Kerr modes with hopping on a triangle with a tail

The a are boson annihilation operators, with no limit on the numbers n = a†a. Enclose the lowest eigenvalue E₀ of
  (a) H = 2a₁†a₁ + 2a₂†a₂ + 2a₃†a₃ + 2a₄†a₄ + 3a₁†²a₁² + 3a₂†²a₂² + a₃†²a₃² + a₄†²a₄² − (8a₁ + 8a₂ + 3a₃ + 8a₄ + 6a₂†a₁ + 2a₃†a₁ + 2a₃†a₂ + 2a₄†a₃ + h.c.)
  (b) H = 2a₃†a₃ + a₁†²a₁² + a₂†²a₂² + 3a₃†²a₃² + 3a₄†²a₄² − (6a₁ + 6a₂ + 8a₃ + 6a₄ + a₂†a₁ + 2a₃†a₁ + 2a₃†a₂ + 2a₄†a₃ + h.c.)
  (c) H = −8a₁†a₁ − 8a₂†a₂ − 8a₃†a₃ + a₄†a₄ + a₁†²a₁² + a₂†²a₂² + a₃†²a₃² + a₄†²a₄² − (4a₁ + 4a₂ + 12a₃ + 12a₄ + 3a₂†a₁ + a₃†a₁ + a₃†a₂ + 6a₄†a₃ + h.c.)
  (d) H = 2a₁†a₁ + 2a₂†a₂ − 2a₃†a₃ − 4a₄†a₄ + a₁†²a₁² + a₂†²a₂² + 2a₃†²a₃² + a₄†²a₄² − (2a₁ + 2a₂ + 3a₃ + 2a₄ + a₂†a₁ + 4a₃†a₁ + 4a₃†a₂ + 6a₄†a₃ + h.c.)

Bounds are rounded outwards (lower ones down, upper ones up). Percentages come from the rounded numbers as printed.

(a) With |A|² = A†A, put each term that changes the n's into a square:
  6|a₁ − a₂|² = 6a₁†a₁ + 6a₂†a₂ − (6a₂†a₁ + h.c.)
  2|a₁ − a₃|² = 2a₁†a₁ + 2a₃†a₃ − (2a₃†a₁ + h.c.)
  2|a₂ − a₃|² = 2a₂†a₂ + 2a₃†a₃ − (2a₃†a₂ + h.c.)
  2|a₃ − a₄|² = 2a₃†a₃ + 2a₄†a₄ − (2a₄†a₃ + h.c.)
  (4/3)|−3 + 2a₁|² = 12 + (16/3)a₁†a₁ − (8a₁ + h.c.)
  (4/3)|−3 + 2a₂|² = 12 + (16/3)a₂†a₂ − (8a₂ + h.c.)
  (3/2)|−2 + a₃|² = 6 + (3/2)a₃†a₃ − (3a₃ + h.c.)
  (8/15)|−5 + 3a₄|² = 40/3 + (24/5)a₄†a₄ − (8a₄ + h.c.)
Since a†²a² = n(n − 1), what is left is −130/3 and a function of each whole number n:
  3n₁(n₁ − 1) − (34/3)n₁ ≥ −50/3, at n₁ = 2
  3n₂(n₂ − 1) − (34/3)n₂ ≥ −50/3, at n₂ = 2
  n₃(n₃ − 1) − (11/2)n₃ ≥ −21/2, at n₃ = 3
  n₄(n₄ − 1) − (24/5)n₄ ≥ −42/5, at n₄ = 3
The squares are nonnegative, so adding all this gives E₀ ≥ −2867/30 ≥ −95.5667.

For an upper bound, take coherent states with α = (1.5, 1.5, 1.5, 1.5), which replace each a and a† by its α. Then ⟨H⟩ = 2·2.25 + 2·2.25 + 2·2.25 + 2·2.25 + 3·5.0625 + 3·5.0625 + 5.0625 + 5.0625 − 16·1.5 − 16·1.5 − 6·1.5 − 16·1.5 − 12·2.25 − 4·2.25 − 4·2.25 − 4·2.25 = −76.5.

Hence −95.5667 ≤ E₀ ≤ −76.5, a gap of 25% of the trial energy's depth below the vacuum (at 0).

(b) Take
  |a₁ − a₂|² = a₁†a₁ + a₂†a₂ − (a₂†a₁ + h.c.)
  (1/6)|3a₁ − 4a₃|² = (3/2)a₁†a₁ + (8/3)a₃†a₃ − (2a₃†a₁ + h.c.)
  (1/6)|3a₂ − 4a₃|² = (3/2)a₂†a₂ + (8/3)a₃†a₃ − (2a₃†a₂ + h.c.)
  2|a₃ − a₄|² = 2a₃†a₃ + 2a₄†a₄ − (2a₄†a₃ + h.c.)
  3|−2 + a₁|² = 12 + 3a₁†a₁ − (6a₁ + h.c.)
  3|−2 + a₂|² = 12 + 3a₂†a₂ − (6a₂ + h.c.)
  (4/3)|−3 + 2a₃|² = 12 + (16/3)a₃†a₃ − (8a₃ + h.c.)
  |−3 + 2a₄|² = 9 + 4a₄†a₄ − (6a₄ + h.c.)
What is left is −45 and
  n₁(n₁ − 1) − (11/2)n₁ ≥ −21/2, at n₁ = 3
  n₂(n₂ − 1) − (11/2)n₂ ≥ −21/2, at n₂ = 3
  3n₃(n₃ − 1) − (32/3)n₃ ≥ −46/3, at n₃ = 2
  3n₄(n₄ − 1) − 6n₄ ≥ −6, at n₄ = 1
So E₀ ≥ −262/3 ≥ −87.3334.

For an upper bound, take coherent states with α = (1.8, 1.8, 1.4, 1.2). Then ⟨H⟩ = 2·1.96 + 10.4976 + 10.4976 + 3·3.8416 + 3·2.0736 − 12·1.8 − 12·1.8 − 16·1.4 − 12·1.2 − 2·3.24 − 4·2.52 − 4·2.52 − 4·1.68 = −70.6992.

Hence −87.3334 ≤ E₀ ≤ −70.6992, a gap of 24% of the trial energy's depth below the vacuum (at 0).

(c) Take
  3|a₁ − a₂|² = 3a₁†a₁ + 3a₂†a₂ − (3a₂†a₁ + h.c.)
  |a₁ − a₃|² = a₁†a₁ + a₃†a₃ − (a₃†a₁ + h.c.)
  |a₂ − a₃|² = a₂†a₂ + a₃†a₃ − (a₃†a₂ + h.c.)
  (1/2)|3a₃ − 4a₄|² = (9/2)a₃†a₃ + 8a₄†a₄ − (6a₄†a₃ + h.c.)
  (4/3)|−3 + a₁|² = 12 + (4/3)a₁†a₁ − (4a₁ + h.c.)
  (4/3)|−3 + a₂|² = 12 + (4/3)a₂†a₂ − (4a₂ + h.c.)
  4|−3 + a₃|² = 36 + 4a₃†a₃ − (12a₃ + h.c.)
  (6/5)|−5 + 2a₄|² = 30 + (24/5)a₄†a₄ − (12a₄ + h.c.)
What is left is −90 and
  n₁(n₁ − 1) − (40/3)n₁ ≥ −154/3, at n₁ = 7
  n₂(n₂ − 1) − (40/3)n₂ ≥ −154/3, at n₂ = 7
  n₃(n₃ − 1) − (37/2)n₃ ≥ −95, at n₃ = 10
  n₄(n₄ − 1) − (59/5)n₄ ≥ −204/5, at n₄ = 6
So E₀ ≥ −4927/15 ≥ −328.4667.

For an upper bound, take coherent states with α = (2.5, 2.5, 3, 2.5). Then ⟨H⟩ = −8·6.25 − 8·6.25 − 8·9 + 6.25 + 39.0625 + 39.0625 + 81 + 39.0625 − 8·2.5 − 8·2.5 − 24·3 − 24·2.5 − 6·6.25 − 2·7.5 − 2·7.5 − 12·7.5 = −297.0625.

Hence −328.4667 ≤ E₀ ≤ −297.0625, a gap of 11% of the trial energy's depth below the vacuum (at 0).

(d) Take
  |a₁ − a₂|² = a₁†a₁ + a₂†a₂ − (a₂†a₁ + h.c.)
  (1/5)|5a₁ − 4a₃|² = 5a₁†a₁ + (16/5)a₃†a₃ − (4a₃†a₁ + h.c.)
  (1/5)|5a₂ − 4a₃|² = 5a₂†a₂ + (16/5)a₃†a₃ − (4a₃†a₂ + h.c.)
  6|a₃ − a₄|² = 6a₃†a₃ + 6a₄†a₄ − (6a₄†a₃ + h.c.)
  |−2 + a₁|² = 4 + a₁†a₁ − (2a₁ + h.c.)
  |−2 + a₂|² = 4 + a₂†a₂ − (2a₂ + h.c.)
  (3/2)|−2 + a₃|² = 6 + (3/2)a₃†a₃ − (3a₃ + h.c.)
  (1/5)|−5 + 2a₄|² = 5 + (4/5)a₄†a₄ − (2a₄ + h.c.)
What is left is −19 and
  n₁(n₁ − 1) − 5n₁ ≥ −9, at n₁ = 3
  n₂(n₂ − 1) − 5n₂ ≥ −9, at n₂ = 3
  2n₃(n₃ − 1) − (159/10)n₃ ≥ −198/5, at n₃ = 4
  n₄(n₄ − 1) − (54/5)n₄ ≥ −174/5, at n₄ = 6
So E₀ ≥ −557/5 = −111.4.

For an upper bound, take coherent states with α = (1.6, 1.6, 2, 2.2). Then ⟨H⟩ = 2·2.56 + 2·2.56 − 2·4 − 4·4.84 + 6.5536 + 6.5536 + 2·16 + 23.4256 − 4·1.6 − 4·1.6 − 6·2 − 4·2.2 − 2·2.56 − 8·3.2 − 8·3.2 − 12·4.4 = −91.3072.

Hence −111.4 ≤ E₀ ≤ −91.3072, a gap of 22% of the trial energy's depth below the vacuum (at 0).